Quantum energy of scalar vibrations on the diamond lattice at T = 1/4

The infinite diamond lattice has sites A and B in each cell (r₁,r₂,r₃). The bonds are A–B, A–B(−1,0,0), A–B(0,−1,0), A–B(0,0,−1) and their translates, where a bare letter means cell 0. Each site has one displacement u, with mass 2 on A and 1 on B and a pinning energy (1/2)u². Bonds have energy ½κ(u − u′)², with κ = 1 on every bond. With ħ and Boltzmann's constant 1, bound W, the excess of the quantum over the classical mean energy per mode.

Bounds are rounded outwards (lower ones down, upper ones up), and the gaps between them come from the printed numbers.

W is the mean of g = T(y coth y − 1), y = 2√x, over the eigenvalues x = ω² of D, the matrix of force constants with each row divided by the mass of its site. As a sum of 2Tx/(x + ν²) over Matsubara frequencies ν, g(x) has derivatives of alternating sign. The absolute entries of D map the site weights (1, 2) to (13/2, 14), at most 7 times as much, so x ≤ 7, and pinning gives x ≥ 1/2.

Site A has four springs to mass 1, so Dᵢᵢ = 5/2 and (D²)ᵢᵢ = (5/2)² + 4×1/2 = 33/4.
Site B has four springs to mass 2, so Dᵢᵢ = 5 and (D²)ᵢᵢ = 5² + 4×1/2 = 27.

For k = 0, 1, …, the moments mₖ = ⟨xᵏ⟩ begin 1, 15/4, 141/8, 1485/16, 16449/32, 186525/64, 2142921/128, 24846165/256. The means of (7 − x)xᵏ begin 13/4, 69/8, 489/16, 4341/32, 43761/64, 468429/128. Those of (x − 1/2)xᵏ begin 13/4, 63/4, 84, 3741/8, 42519/16, 489099/32, and with both factors 7, 105/4, 963/8, 9855/16.

A Gauss, Radau or Lobatto rule replaces the spectrum by a few weighted nodes with the same moments up to order K, fixing none, one or both ends of x's range as nodes. The others are the roots of a polynomial that is orthogonal under the weight which vanishes at those ends. The rule integrates a Hermite interpolant of g, whose remainder has one sign, so rules with a node at 1/2 give lower bounds and the others upper bounds.
K = 1: Lobatto gives (1/2) g(1/2) + (1/2) g(7) ≈ 0.074 + 0.536, so W ≥ 0.610.
   Gauss gives g(15/4), so W ≤ 0.720.
K = 2: Radau gives (57/226) g(1/2) + (169/226) g(63/13) ≈ 0.037 + 0.636, so W ≥ 0.673.
   Radau gives (169/226) g(69/26) + (57/226) g(7) ≈ 0.424 + 0.271, so W ≤ 0.695.
K = 3: Lobatto gives (57/338) g(1/2) + (112/169) g(15/4) + (57/338) g(7) ≈ 0.02495 + 0.47655 + 0.18094, so W ≥ 0.6824.
   Gauss, from the roots of 2x² − 15x + 21, gives 0.5000 g((15 − √57)/4) + 0.5000 g((15 + √57)/4) ≈ 0.2191 + 0.4687, so W ≤ 0.6878.
K = 4: Radau, from the roots of 266x² − 2099x + 3297, gives (57/1157) g(1/2) + 0.482595 g(2.16444) + 0.468140 g(5.72654) ≈ 0.007290 + 0.236329 + 0.443177, so W ≥ 0.68679.
   Radau, from the roots of 266x² − 1891x + 2517, gives 0.468140 g(1.77346) + 0.482595 g(5.33556) + (57/1157) g(7) ≈ 0.197723 + 0.436829 + 0.052859, so W ≤ 0.68742.
K = 5: Lobatto, from the roots of 14x² − 105x + 153, gives (3/104) g(1/2) + 0.4711538 g(1.979709) + 0.471154 g(5.52029) + (3/104) g(7) ≈ 0.004268 + 0.216065 + 0.435798 + 0.030950, so W ≥ 0.68708.
   Gauss, from the roots of 152x³ − 1710x² + 5743x − 5505, gives 0.40441 g(1.6513) + (256/1339) g(15/4) + 0.404406 g(5.8487) ≈ 0.16180 + 0.13748 + 0.38797, so W ≤ 0.68725.
K = 6: Radau, from the roots of 3042x³ − 39245x² + 154568x − 172425, gives 0.020584 g(1/2) + 0.45625054 g(1.8884862) + 0.263948 g(4.95409) + 0.2592174 g(6.058480) ≈ 0.0030459 + 0.2020131 + 0.2278378 + 0.2542480, so W ≥ 0.687144.
   Radau, from the roots of 6084x³ − 58400x² + 158461x − 125295, gives 0.2592174 g(1.441520) + 0.2639482 g(2.545914) + 0.4562505 g(5.611514) + 0.0205839 g(7) ≈ 0.0933841 + 0.1453032 + 0.4264179 + 0.0220853, so W ≤ 0.687191.

Gaps are relative to the last row's midpoint, W ≈ 0.687.
K | W ≥ | W ≤ | gap/W
6 | 0.687144 | 0.687191 | 0.0068%
7 | 0.687161 | 0.687175 | 0.0020%
8 | 0.6871708 | 0.6871731 | 0.00033%
9 | 0.68717184 | 0.68717243 | 8.6×10⁻⁵%
These rules and 16 exact moments took 0.06 s. The Wigner–Kirkwood series begins 5/4 − 47/30 + 22/7 − 10966/1575 ≈ −4.136, with growing terms. At K = 8, knowing only x ≤ 14 gives W ≤ 0.6871737, and having no ceiling W ≤ 0.6871744, which multiply the gap by 1.3 and 1.6. A floor of 0 in place of 1/2 gives W ≥ 0.6871699, which multiplies it by 1.4.

Taking diagonal elements on A alone, with moments 1, 5/2, 33/4, 285/8, 2937/16, 33045/32, …, bounds its kinetic energy per coordinate: 0.38588718 ≤ ⟨p²/2m⟩ ≤ 0.38588746, where classically it is 1/8.